17 free fermions in a polyomino of 14 squares

· · · A · ·
· B C D E F
· G H I J K
L M · N · ·

A to N are unit squares. Spinless fermions fill the lowest 17 levels λₙ of the continuum −∇² in their union, which has hard walls. Bound each level and the total energy. Which particle numbers close a shell?

Bounds, including those on the gaps between levels, are rounded outwards (lower ones down, upper ones up). Gaps and percentages come from the printed bounds.

With area 14, the Li–Yau bound on the sum is 2π×17²/14 ≥ 129.7. Cutting the region into rectangles, and freeing each side that isn't entirely wall, lowers every level. A rectangle's levels are π² times the sum of (half-waves/length)² along x and y:

piece | size | hard on | levels/π²
A | 1×1 | left, right, top | 1 + (1/2)² = 5/4; too high: 1 + (3/2)² = 13/4
BCDGHI | 3×2 | left | (1/6)² + 0 = 1/36; (1/2)² + 0 = 1/4; (1/6)² + (1/2)² = 5/18; (1/2)² + (1/2)² = 1/2; (5/6)² + 0 = 25/36; (5/6)² + (1/2)² = 17/18; (1/6)² + 1 = 37/36; (1/2)² + 1 = 5/4; (7/6)² + 0 = 49/36; too high: (7/6)² + (1/2)² = 29/18
EFJK | 2×2 | right, bottom, top | (1/4)² + (1/2)² = 5/16; (3/4)² + (1/2)² = 13/16; (1/4)² + 1 = 17/16; (3/4)² + 1 = 25/16; too high: (5/4)² + (1/2)² = 29/16
LM | 2×1 | left, right, bottom | (1/2)² + (1/2)² = 1/2; 1 + (1/2)² = 5/4; too high: (1/2)² + (3/2)² = 5/2
N | 1×1 | left, right, bottom | 1 + (1/2)² = 5/4; too high: 1 + (3/2)² = 13/4

Hard partitions raise every level:

piece | size | levels/π²
A, N | 1×1 | 1 + 1 = 2; too high: 1 + 2² = 5
BCDEFGHIJK | 5×2 | (1/5)² + (1/2)² = 29/100; (2/5)² + (1/2)² = 41/100; (3/5)² + (1/2)² = 61/100; (4/5)² + (1/2)² = 89/100; (1/5)² + 1 = 26/25; (2/5)² + 1 = 29/25; 1 + (1/2)² = 5/4; (3/5)² + 1 = 34/25; (4/5)² + 1 = 41/25; (6/5)² + (1/2)² = 169/100; 1 + 1 = 2; (7/5)² + (1/2)² = 221/100; (1/5)² + (3/2)² = 229/100; too high: (2/5)² + (3/2)² = 241/100
LM | 2×1 | (1/2)² + 1 = 5/4; 1 + 1 = 2; too high: (3/2)² + 1 = 13/4

Crouzeix–Raviart levels μₙ on triangles of diameter at most h give 1/λₙ ≤ 1/μₙ + (0.1893h)² (Liu). This proves λ₂₁ ≥ 25.6, which lets the Lehmann–Goerisch method turn 20 piecewise polynomial Ritz functions into lower bounds. Level by level, there are four lower bounds and two upper ones:

n | ≥ cut | ≥ enclosing 6×4 box | ≥ Liu | ≥ Lehmann | ≤ Ritz | ≤ partitioned
1 | 0.27 | 0.89 | 2.48 | 2.51146 | 2.51148 | 2.87
2 | 2.46 | 1.71 | 3.93 | 3.95675 | 3.95676 | 4.05
3 | 2.74 | 2.74 | 5.53 | 5.58598 | 5.58600 | 6.03
4 | 3.08 | 3.08 | 7.86 | 8.01000 | 8.01007 | 8.79
5 | 4.93 | 3.56 | 8.25 | 8.35483 | 8.35487 | 10.27
6 | 4.93 | 4.93 | 9.42 | 9.57434 | 9.57440 | 11.45
7 | 6.85 | 5.00 | 11.28 | 11.41552 | 11.41557 | 12.34
8 | 8.01 | 5.82 | 11.53 | 11.67895 | 11.67901 | 12.34
9 | 9.32 | 6.64 | 12.04 | 12.19987 | 12.19993 | 13.43
10 | 10.14 | 6.85 | 13.55 | 13.78509 | 13.78519 | 16.19
11 | 10.48 | 7.47 | 14.87 | 15.11581 | 15.11588 | 16.68
12 | 12.33 | 8.01 | 15.83 | 16.08498 | 16.08504 | 19.74
13 | 12.33 | 9.32 | 16.25 | 16.49874 | 16.49901 | 19.74
14 | 12.33 | 9.93 | 17.33 | 17.63124 | 17.63137 | 19.74
15 | 12.33 | 10.14 | 19.35 | 19.73919 | 19.73922 | 19.74
16 | 13.43 | 10.48 | 20.82 | 21.23971 | 21.24038 | 21.82
17 | 15.42 | 10.96 | 21.36 | 21.74268 | 21.74593 | 22.61

Below, bracketing sums the cut and partitioned columns, and the finer Liu row and the last row sum theirs. The other rows are separate runs. Rows with a polynomial degree use Lehmann–Goerisch and Ritz, on meshes that are plain or graded towards the re-entrant corners. Liu's totals are compared with the last upper bound.

method | size | total ≥ | total ≤ | gap/upper | time
bracketing | 5 and 4 pieces | 141 | 238 | 41% | –
Liu, h = 0.50 | 314 edges | 173.7 | – | 19% | 50 ms
Liu, h = 0.13 | 5288 edges | 211.6 | – | 1.6% | 0.5 s
degree 2 | 91 functions | no bound, as Ritz value 20 is 28.35 | 235.0 | – | 6 ms
degree 3 | 220 functions | 208.7 | 216.6 | 3.6% | 30 ms
degree 3, graded | 832 functions | 212.6 | 215.7 | 1.4% | 80 ms
degree 5, graded | 4126 functions | 215.1251 | 215.1302 | 0.0024% | 0.4 s

With λ₁₈ ≥ 22.60712, the lower bounds' mean spacing is 1.18. The widest proved gaps follow three particles (at least 2.42, or 2.1 spacings), 14 particles (at least 2.10, or 1.8 spacings) and six particles (at least 1.84, or 1.6 spacings). Even the narrowest, after seven particles, is at least 0.26, so all 17 levels are simple.